Order of two Bloch levels at M in a hexagonal lattice with space group P31m

A particle in the infinite continuum has H = −∇² + V, with

V = 0.2 C₁ + 0.1 C₂ − 0.05 C₃ + 0.05 C₄
C₁ = cos z
C₂ = sin z
C₃ = [cos x + cos y + cos(x − y)] sin z
C₄ = sin(2x − y) − sin(x − 2y) − sin(x + y)

The coordinates are the phases bᵢ·r of the cell's reciprocal basis, so ∇² = ∂x² + ∂x∂y + ∂y² + 0.25∂z², with energies in units of ħ²b₁²/2m. Reciprocal vectors G = (h, j, l) have integer entries, and |G|² = h² + hj + j² + 0.25l².

At Bloch vector k = (1/2, 0, 0), sector A is even under (x, y, z) → (−x, −x + y, z). Sector B is odd under (−x, −x + y, z). Bound their lowest levels, E_A and E_B, and Δ = E_B − E_A.

Bounds are rounded outwards (lower ones down, upper ones up), and each term in a sum's upper bound is rounded up. Percentages and bounds on Δ come from the printed numbers.

Term by term V ≥ −(0.2×1 + 0.1×1 + 0.05×3 + 0.05×3) = −0.6, and subdividing the cell proves V ≥ v = −0.357.

Sector A has symmetrized waves of kinetic energy 0.25, 0.5, 0.5, …, of which eleven are needed.

function | kinetic energy t | mean square
f₁ = cos(x/2) | 0.25 | 1/2
f₂ = cos(x/2) cos z | 0.5 | 1/4
f₃ = cos(x/2) sin z | 0.5 | 1/4
f₄ = sin(x/2 − y + z) | 1 | 1/2
f₅ = sin(x/2 − y − z) | 1 | 1/2
f₆ = sin(3x/2 − y) − sin(x/2 + y) | 1.75 | 1
f₇ = sin(3x/2 − y + z) − sin(x/2 + y − z) | 2 | 1
f₈ = sin(3x/2 − y − z) − sin(x/2 + y + z) | 2 | 1
f₉ = cos(3x/2) sin z | 2.5 | 1/4
f₁₀ = sin(3x/2 − 2y) + sin(x/2 − 2y) | 3.25 | 1
f₁₁ = sin(5x/2 − y) − sin(3x/2 + y) | 4.75 | 1

C₁f₁ = f₂
C₂f₁ = f₃
C₃f₁ = (1/2) f₃ + (1/2) f₄ − (1/2) f₅ + (1/4) f₇ − (1/4) f₈ + (1/2) f₉
C₄f₁ = (1/2) f₆ − (1/2) f₁₀ + (1/2) f₁₁
Vf₁ = 0.2 f₂ + 0.075 f₃ − 0.025 f₄ + 0.025 f₅ + 0.025 f₆ − 0.0125 f₇ + 0.0125 f₈ − 0.025 f₉ − 0.025 f₁₀ + 0.025 f₁₁

So f₁ has energy θ = 0.25, and squared couplings (after normalization) w₂ = 0.2²/2 = 0.02, w₃ = 0.075²/2 = 0.0028125, w₄ = 0.025² = 0.000625, w₅ = 0.025² = 0.000625, w₆ = 0.025²×2 = 0.00125, w₇ = 0.0125²×2 = 0.0003125, w₈ = 0.0125²×2 = 0.0003125, w₉ = 0.025²/2 = 0.0003125, w₁₀ = 0.025²×2 = 0.00125 and w₁₁ = 0.025²×2 = 0.00125. W = V − v is nonnegative with mean 0.357 in f₁, so Cauchy–Schwarz gives W ≥ |Wf₁⟩⟨Wf₁|/⟨f₁, Wf₁⟩ (Aronszajn). This rank-one term lifts the lowest level of −∇² + v from −0.107 to at least E, for any E between that and the next level, 0.143, at which Σ w/(t + v − E) ≤ 0.357²/(E + 0.107) − 0.357. At E = 0.07 the left side is 0.0228125/0.073 + 0.00125/0.573 + 0.00125/1.323 + 0.000625/1.573 + 0.0003125/2.073 + 0.00125/2.823 + 0.00125/4.323 ≤ 0.313 + 0.003 + 0.001 + 0.001 + 0.001 + 0.001 + 0.001 = 0.321 and the right is at least 0.363, so E_A ≥ 0.07. V averages 0 in f₂, so f₁ + u f₂ has energy (0.25 + 0.2 u + 0.25 u²)/(1 + 0.5 u²), and u = −0.64 gives E_A ≤ 0.19.

Sector B starts at t = 0.25, 0.5, 0.5, …, of which nine are needed.

function | t | mean square
g₁ = sin(x/2) | 0.25 | 1/2
g₂ = sin(x/2) sin z | 0.5 | 1/4
g₃ = sin(x/2) cos z | 0.5 | 1/4
g₄ = cos(3x/2 − y) − cos(x/2 + y) | 1.75 | 1
g₅ = cos(3x/2 − y + z) − cos(x/2 + y − z) | 2 | 1
g₆ = cos(3x/2 − y − z) − cos(x/2 + y + z) | 2 | 1
g₇ = sin(3x/2) sin z | 2.5 | 1/4
g₈ = cos(3x/2 − 2y) − cos(x/2 − 2y) | 3.25 | 1
g₉ = cos(5x/2 − y) − cos(3x/2 + y) | 4.75 | 1

C₁g₁ = g₃
C₂g₁ = g₂
C₃g₁ = −(1/2) g₂ − (1/4) g₅ + (1/4) g₆ + (1/2) g₇
C₄g₁ = (1/2) g₄ + (1/2) g₈ − (1/2) g₉
Vg₁ = 0.125 g₂ + 0.2 g₃ + 0.025 g₄ + 0.0125 g₅ − 0.0125 g₆ − 0.025 g₇ + 0.025 g₈ − 0.025 g₉

Here θ = 0.25, and w₂ = 0.125²/2 = 0.0078125, w₃ = 0.2²/2 = 0.02, w₄ = 0.025²×2 = 0.00125, w₅ = 0.0125²×2 = 0.0003125, w₆ = 0.0125²×2 = 0.0003125, w₇ = 0.025²/2 = 0.0003125, w₈ = 0.025²×2 = 0.00125 and w₉ = 0.025²×2 = 0.00125. Now W has mean 0.357, and E = 0.06 lies between −0.107 and 0.143. The sum is 0.0278125/0.083 + 0.00125/1.333 + 0.000625/1.583 + 0.0003125/2.083 + 0.00125/2.833 + 0.00125/4.333 ≤ 0.336 + 0.001 + 0.001 + 0.001 + 0.001 + 0.001 = 0.341, against 0.357²/0.167 − 0.357 ≥ 0.406, so E_B ≥ 0.06. V averages 0 in g₃, so g₁ + u g₃ has energy (0.25 + 0.2 u + 0.25 u²)/(1 + 0.5 u²), and u = −0.64 gives E_B ≤ 0.19.

So far −0.13 ≤ Δ ≤ 0.12, which leaves the order open. Now let P project on a sector's n functions of least kinetic energy, listed above or not. Ritz's upper bound ignores the rest. Schur's lower bound keeps the couplings to them, but lowers V to −0.357 among them. Aronszajn's lowers W = V + 0.357 ≥ 0 to WP(PWP)⁻¹PW, and also bounds the second level, which Temple's inequality needs.

sector | n | Ritz (upper) | Schur | Aronszajn | Temple | (upper − best lower)/splitting | time
A | 1 | 0.25 | 0.03 | 0.07 | no bound | 1552% | 4 ms
A | 3 | 0.1790 | 0.1713 | 0.1717 | 0.1408 | 63% | 5 ms
A | 9 | 0.1776 | 0.1722 | 0.1725 | 0.1540 | 44% | 6 ms
A | 21 | 0.17444 | 0.17350 | 0.17351 | 0.16488 | 8.0% | 9 ms
A | 52 | 0.17386 | 0.17356 | 0.17356 | 0.16975 | 2.6% | 17 ms
A | 117 | 0.17358044 | 0.17358015 | 0.17358015 | 0.17357275 | 0.0025% | 47 ms
A | 244 | 0.17358017 | 0.17358015 | 0.17358015 | 0.17358003 | 0.00017% | 0.2 s
B | 1 | 0.25 | 0.02 | 0.06 | no bound | 1639% | 4 ms
B | 3 | 0.1666 | 0.1603 | 0.1607 | 0.1419 | 51% | 5 ms
B | 7 | 0.1634 | 0.1618 | 0.1618 | 0.1514 | 14% | 5 ms
B | 16 | 0.16273 | 0.16193 | 0.16193 | 0.15443 | 6.9% | 7 ms
B | 38 | 0.16227 | 0.16197 | 0.16197 | 0.15827 | 2.6% | 12 ms
B | 85 | 0.16198600 | 0.16198572 | 0.16198573 | 0.16197908 | 0.0023% | 27 ms
B | 190 | 0.16198575 | 0.16198573 | 0.16198573 | 0.16198550 | 0.00017% | 86 ms

Hence −0.01159444 ≤ Δ ≤ −0.01159440, and B is lower. Among all the levels at this k (uncertified), E_A is band 2 and E_B is band 1.

First-order perturbation theory gives Δ = 0, missing the splitting. Second order gives 0.25 − 0.0228125/0.25 − 0.00125/0.75 − 0.00125/1.5 − 0.000625/1.75 − 0.0003125/2.25 − 0.00125/3 − 0.00125/4.5 ≈ 0.15506 for A, which is provably too low, by about 160% of |Δ|. For B it gives 0.25 − 0.0278125/0.25 − 0.00125/1.5 − 0.000625/1.75 − 0.0003125/2.25 − 0.00125/3 − 0.00125/4.5 ≈ 0.13673, which is provably too low, by about 218% of |Δ|.

Against E_A ≈ 0.17358, at n = 9 the Ritz value, 0.17758, is 0.00400 too high and the Schur bound, 0.17228, is 0.00130 too low. The omitted part of the state has mean kinetic energy 1.6 and mean potential −0.05 (uncertified), where the bound assumes −0.357. Giving every omitted function the least of their kinetic energies, 1.25, makes the Schur bound 0.16808, which multiplies its error by 4.2. Using the floor −0.6 instead makes the Schur bound 0.17034, which multiplies its error by 2.5.